Delsarte–Yudin bounds for 104 particles on the sphere S¹² with the Gaussian core exp(−1.2r²)

N = 104 classical particles lie on the unit sphere in ℝ¹³, and r is the chord between two. The energy E sums exp(−1.2r²) over all 5356 pairs, and E₀ is its minimum.

Bounds are rounded outwards (lower ones down, upper ones up). Gaps come from the printed bounds.

With t = x·y = 1 − r²/2, a pair has f(t) = exp(2.4t − 2.4). The zonal polynomials of S¹² are P₁ = t, P₂ = (13t² − 1)/12, P₃ = (5t³ − t)/4, P₄ = (85t⁴ − 30t² + 1)/56, … By the addition theorem, each structure factor S_k = 1 + (1/52) Σ_pairs P_k(t) is a sum of squares. For h = Σ c_k P_k,
E = 5408 c₀ − 52 h(1) + Σ_pairs (f − h) + 52 Σ_(k≥1) c_k S_k,
so E₀ ≥ 5408 c₀ − 52 h(1) if h ≤ f and c₁, c₂, … ≥ 0.

Where should h touch f? The uniform moments are ⟨t^j⟩ = 0, 1/13, 0, 1/65, … If S₁ to S_m vanished, a particle's 103 partners would have Σ t^j = 104⟨t^j⟩ − 1 = −1, 7, −1, 3/5, … up to j = m. Rule m, the Gauss or Radau quadrature for these sums, puts w partners at each root t of a polynomial. As f's derivatives are nonnegative, its Hermite interpolant there is an h ≤ f. Each has c_k ≥ 0, and proves E₀ ≥ 52 Σ w f. The last column is the rule's own 1 + Σ w P_(m+1)(t), which no real configuration can make negative. All entries are calculated from the unrounded t and w.
m | polynomial | t (w) | f(t) | lower bound | S_(m+1)
1 | 103t + 1 | −0.010 (103) | 0.08863 | 474.6 | −7.6
2 | (t + 1)(17t − 1) | −1 (6.67), 1/17 (96.33) | 0.008230, 0.1045 | 526.1 | −7.1
3 | 15t² + 2t − 1 | −1/3 (40.5), 1/5 (62.5) | 0.04076, 0.1466 | 562.31 | 0
The rule for m = 4 is the same. Rule 3 has S₅ = 1.6, S₆ = 1.5, S₇ = 0.69, S₈ = 0.82, S₉ = 1.1, and nothing negative up to k = 16, so by duality those degrees add nothing.

For an explicit h of degree 3, round the nodes to −0.3, −0.3, 0.2, 0.2 (doubled where h is tangent). Calculated unrounded and shown to 6 decimals, f's divided differences are
order 0: 0.044157, 0.044157, 0.146607, 0.146607
order 1: 0.105977, 0.2049, 0.351857
order 2: 0.197845, 0.293914
order 3: 0.192139
h = 0.044157 + 0.105977(t + 0.3) + 0.197845(t + 0.3)² + 0.192139(t + 0.3)²(t − 0.2)
= 0.090298 + 0.21892t + 0.2747t² + 0.192139t³
= 0.111429 + 0.257348 P₁ + 0.25357 P₂ + 0.153711 P₃.
Here f − h = (t + 0.3)²(t − 0.2)² f⁽⁴⁾(ξ)/24 ≥ 0, h(1) = 0.77606 and E₀ ≥ 562.2.

The best of 229 numerical descents has, numerically, 104 inequivalent sites, with t from −0.552 to 0.413. Its verified energy gives 562.31 ≤ E₀ ≤ 563.60. Random positions average 604.47, so the correlation energy (the amount that the upper bound saves) is 40.87. Relative to the correlation energy, the gap is 218% at degree 1, 92% at 2 and 3.2% at 3.

Of the remaining gap of 1.29, Σ (f − h) supplies 97.0% (all shares are uncertified, and from unrounded values). Here the trial's pairs are assigned to the relaxed optimum's nearest shell in t:
r | partners, relaxed | partners, trial | share of gap
1.265 | 62.5 | 63.4 | 57.8%
1.633 | 40.5 | 39.6 | 39.2%
The S_k supply 3.0%. Forbidding P_k at degree 3 adds the last column to the relative gap. A 0 means zero within the solvers' tolerance.
k | c_k | relaxed S_k | trial S_k | share of gap | loss
1 | 0.257 | 0 | 3.0×10⁻⁸ | under 0.1% | 987%
2 | 0.254 | 0 | 0.00012 | 0.1% | 214%
3 | 0.148 | 0 | 0.0047 | 2.9% | 88%

No slack term can exceed the gap, so a ground state has S₁ ≤ 1.29/(52c₁) ≤ 0.097, or |Σx| ≤ 3.2.